Lowest level of an undecomino with free and hard walls

· A B ·
C D E F
G H I ·
J K · ·

In the union of these 11 unit squares, a particle has the energy ∫|∇ψ|² + ∮αψ², so that ∂ψ/∂n + αψ = 0 on the boundary. Here α = ∞ (hard, ψ = 0) along the top of C, the right of I and the right of F; and α = 0 (free, or Neumann) on every other wall. Bound the lowest eigenvalue λ, in the continuum. Where is the coarse lower bound's slack?

Bounds are rounded outwards (lower ones down, upper ones up). Gaps come from the printed bounds.

Along a straight run of squares, the energy per unit probability is at least the lowest level of an interval with the same length and end coefficients.

direction | runs | length | α at the ends | level ≥
along x | AB, JK | 2 | 0, 0 | 0
along x | CDEF | 4 | 0, ∞ | 0.154
along x | GHI | 3 | 0, ∞ | 0.274
along y | ADHK | 4 | 0, 0 | 0
along y | BEI | 3 | 0, 0 | 0
along y | CGJ | 3 | 0, ∞ | 0.274
along y | F | 1 | 0, 0 | 0

No square's two runs are cheaper than A's, so slicing gives only λ ≥ 0.

From above, try a piecewise bilinear ψ with these corner values:

 ·  3  3  4  ·
 0  0  4  3  0
 9  9  6  0  0
16 15 11  0  ·
18 17 16  ·  ·

Summed over A to K, ∫|∇ψ|² = (46 + 4 + 486 + 232 + 100 + 36 + 256 + 256 + 496 + 30 + 120)/6 = 1031/3 and ∫ψ² = (244 + 442 + 972 + 916 + 424 + 36 + 5530 + 3910 + 892 + 9816 + 7890)/36 = 7768/9. So λ ≤ 3093/7768 ≤ 0.3982.

Hersch's method gives each shared edge its own number p, and adds p∫ψ² over that edge to the energy on one side and −p∫ψ² on the other, which changes nothing in total. Each square then separates into intervals with these Robin coefficients at their ends (α at walls), and λ is at least the lowest square's level. The table gives each interval's two coefficients and its ground state, with rounded constants and coordinates measured within the square, and adds up the exact levels, each rounded down.

square | x ends: ground state | y ends: ground state | level ≥
A | (0, 0.04): cos(0.199x) | (0.25, 0): cos(0.480(1−y)) | 0.039 + 0.230 = 0.269
B | (−0.04, 0): cosh(0.201(1−x)) | (0.35, 0): cos(0.559(1−y)) | −0.041 + 0.312 = 0.271
C | (0, −0.64): cosh(0.896x) | (−0.61, ∞): sin(1.04(1−y)) | −0.803 + 1.082 = 0.279
D | (0.64, 0.25): cos(0.894x − 0.62) | (−0.25, −0.25): cosh(0.722y − 0.36) | 0.799 − 0.522 = 0.277
E | (−0.25, 0.9): sin(0.590(1−x) + 0.58) | (0.42, −0.35): sinh(0.274y + 0.78) | 0.347 − 0.076 = 0.271
F | (−0.9, ∞): sin(0.542(1−x)) | (0, 0): 1 | 0.294
G | (0, 0.05): cos(0.222x) | (−0.22, 0.61): cos(0.475y + 0.43) | 0.049 + 0.225 = 0.274
H | (−0.05, 0.73): cos(0.722x + 0.069) | (−0.39, 0.25): cosh(0.499(1−y) + 0.55) | 0.521 − 0.249 = 0.272
I | (−0.73, ∞): sin(0.876(1−x)) | (0, −0.42): cosh(0.697y) | 0.767 − 0.486 = 0.281
J | (0, 0.07): cos(0.262x) | (0, 0.22): cos(0.453y) | 0.068 + 0.204 = 0.272
K | (−0.07, 0): cosh(0.268(1−x)) | (0, 0.39): cos(0.587y) | −0.072 + 0.344 = 0.272

Hence λ ≥ 0.269, set by A. Subdividing tightens this. Each row below uses the optimal p on its grid for the lower bound, and Rayleigh–Ritz with piecewise biquadratic functions for the upper one. Graded parts grow as 1:3:5:… from both ends.

parts per side | numbers p | functions | lower | upper | gap/upper | time
1 | 14 | 52 | 0.273 | 0.361 | 24% | 5 ms
2 equal | 72 | 194 | 0.300 | 0.352 | 15% | 10 ms
4 graded | 320 | 742 | 0.321 | 0.344 | 6.7% | 30 ms
8 graded | 1344 | 2894 | 0.3312 | 0.3402 | 2.6% | 90 ms
16 graded | 5504 | 11422 | 0.3352 | 0.3389 | 1.1% | 0.4 s

With undivided squares, the best p makes all 11 levels equal, and their Lagrange multipliers act as probabilities. On the best trial state the 11 inequalities have a total slack of 0.3389 − 0.273 ≈ 0.066. The shares, uncertified, are:

square | multiplier | trial probability | slack
J | 20.9% | 27.2% | 0.7%
K | 19.0% | 23.6% | 5.0%
G | 13.5% | 15.5% | 2.6%
H | 10.5% | 11.7% | 3.8%
D | 7.0% | 4.7% | 33.3%
B | 8.6% | 4.3% | 1.4%
A | 9.0% | 4.0% | 14.1%
C | 3.3% | 3.2% | 11.9%
E | 4.9% | 2.8% | 11.9%
I | 2.4% | 2.6% | 11.0%
F | 0.9% | 0.4% | 4.3%